The least kinetic energy at given moments

(a) A state of a particle in five dimensions has ⟨1/r²⟩ = 61/1692, ⟨1/r⟩ = 97/564, ⟨r⟩ = 965/141 and ⟨r²⟩ = 2530/47. Bound the least possible value T of ‖∇ψ‖² for such a state, with ‖ψ‖ = 1.
(b) As in (a), with ⟨1/r²⟩ = 19/123, ⟨1/r⟩ = 29/82, ⟨r⟩ = 275/82 and ⟨r²⟩ = 1065/82.
(c) As in (a), with ⟨1/r²⟩ = 56/81, ⟨1/r⟩ = 20/27, ⟨r⟩ = 175/108 and ⟨r²⟩ = 55/18.

Bounds are rounded outwards (lower ones down, upper ones up). Gaps and percentages come from the rounded numbers as printed.

(a) Every real W(r) gives T ≥ ⟨div W − W²⟩, where div W = W′ + 4W/r. For W = ΣaᵢWᵢ that is a·b − a·Ma, with bᵢ = ⟨div Wᵢ⟩ and Mᵢⱼ = ⟨WᵢWⱼ⟩, and it is largest at Ma = b/2.

Take W₁ = 1:
  b₁ = ⟨4/r⟩ = 97/141
  M₁₁ = 1
The best field is W = 97/282, so T ≥ ((97/282)·(97/141))/2 = 9409/79524 > 0.1183164.

Add W₂ = r:
  b₂ = 5
  M₁₂ = ⟨r⟩ = 965/141
  M₂₂ = ⟨r²⟩ = 2530/47
The best field is W = 580r/27793 + 11181/55586, so T ≥ ((11181/55586)·(97/141) + (580/27793)·5)/2 > 0.1213605.

Add W₃ = 1/r:
  b₃ = ⟨3/r²⟩ = 61/564
  M₁₃ = ⟨1/r⟩ = 97/564
  M₂₃ = 1
  M₃₃ = ⟨1/r²⟩ = 61/1692
The best field is W = 3004r/934621 + 825897/1869242 − 651360/(934621r), so T ≥ ((825897/1869242)·(97/141) + (3004/934621)·5 − (651360/934621)·(61/564))/2 > 0.1223258.

The given moments are those of ψ = (1 + 2r)φ with φ = e^(−r/2), as follows from ⟨rⁿ⁺¹⟩/⟨rⁿ⟩ = n + 5 under φ². In those averages
  norm = ⟨4r² + 4r + 1⟩ = 120 + 20 + 1 = 141
  kinetic = ⟨r² − 3r + 9/4⟩ = 30 − 15 + 9/4 = 69/4
so T ≤ (69/4)/141 = 23/188 < 0.1223405.

So 0.1223258 ≤ T ≤ 0.1223405, a gap of 0.012% of the upper bound. The successive lower bounds 0.1183164, 0.1213605 and 0.1223258 reach 96.7%, 99.20% and 99.988% of it.

(b) Take W₁ = 1:
  b₁ = ⟨4/r⟩ = 58/41
  M₁₁ = 1
The best field is W = 29/41, so T ≥ ((29/41)·(58/41))/2 = 841/1681 > 0.500297.

Add W₂ = r:
  b₂ = 5
  M₁₂ = ⟨r⟩ = 275/82
  M₂₂ = ⟨r²⟩ = 1065/82
The best field is W = 172r/2341 + 1079/2341, so T ≥ ((1079/2341)·(58/41) + (172/2341)·5)/2 = 48921/95981 > 0.509694.

Add W₃ = 1/r:
  b₃ = ⟨3/r²⟩ = 19/41
  M₁₃ = ⟨1/r⟩ = 29/82
  M₂₃ = 1
  M₃₃ = ⟨1/r²⟩ = 19/123
The best field is W = 544r/27391 + 22409/27391 − 13740/(27391r), so T ≥ ((22409/27391)·(58/41) + (544/27391)·5 − (13740/27391)·(19/41))/2 > 0.512088.

The given moments are those of ψ = (1 + 2r)φ with φ = e^(−r), as follows from ⟨rⁿ⁺¹⟩/⟨rⁿ⟩ = (n + 5)/2 under φ². In those averages
  norm = ⟨4r² + 4r + 1⟩ = 30 + 10 + 1 = 41
  kinetic = ⟨4r² − 4r + 1⟩ = 30 − 10 + 1 = 21
so T ≤ 21/41 < 0.512196.

So 0.512088 ≤ T ≤ 0.512196, a gap of 0.021% of the upper bound. The successive lower bounds 0.500297, 0.509694 and 0.512088 reach 97.7%, 99.51% and 99.979% of it.

(c) Take W₁ = 1:
  b₁ = ⟨4/r⟩ = 80/27
  M₁₁ = 1
The best field is W = 40/27, so T ≥ ((40/27)·(80/27))/2 = 1600/729 > 2.19478.

Add W₂ = r:
  b₂ = 5
  M₁₂ = ⟨r⟩ = 175/108
  M₂₂ = ⟨r²⟩ = 55/18
The best field is W = 232r/1003 + 1110/1003, so T ≥ ((1110/1003)·(80/27) + (232/1003)·5)/2 = 20020/9027 > 2.21779.

Add W₃ = 1/r:
  b₃ = ⟨3/r²⟩ = 56/27
  M₁₃ = ⟨1/r⟩ = 20/27
  M₂₃ = 1
  M₃₃ = ⟨1/r²⟩ = 56/81
The best field is W = 248r/2507 + 3840/2507 − 1425/(5014r), so T ≥ ((3840/2507)·(80/27) + (248/2507)·5 − (1425/5014)·(56/27))/2 = 5570/2507 > 2.22177.

The given moments are those of ψ = (1 + 2r)φ with φ = e^(−2r), as follows from ⟨rⁿ⁺¹⟩/⟨rⁿ⟩ = (n + 5)/4 under φ². In those averages
  norm = ⟨4r² + 4r + 1⟩ = 15/2 + 5 + 1 = 27/2
  kinetic = ⟨16r²⟩ = 30
so T ≤ 30/(27/2) = 20/9 < 2.22223.

So 2.22177 ≤ T ≤ 2.22223, a gap of 0.021% of the upper bound. The successive lower bounds 2.19478, 2.21779 and 2.22177 reach 98.8%, 99.80% and 99.979% of it.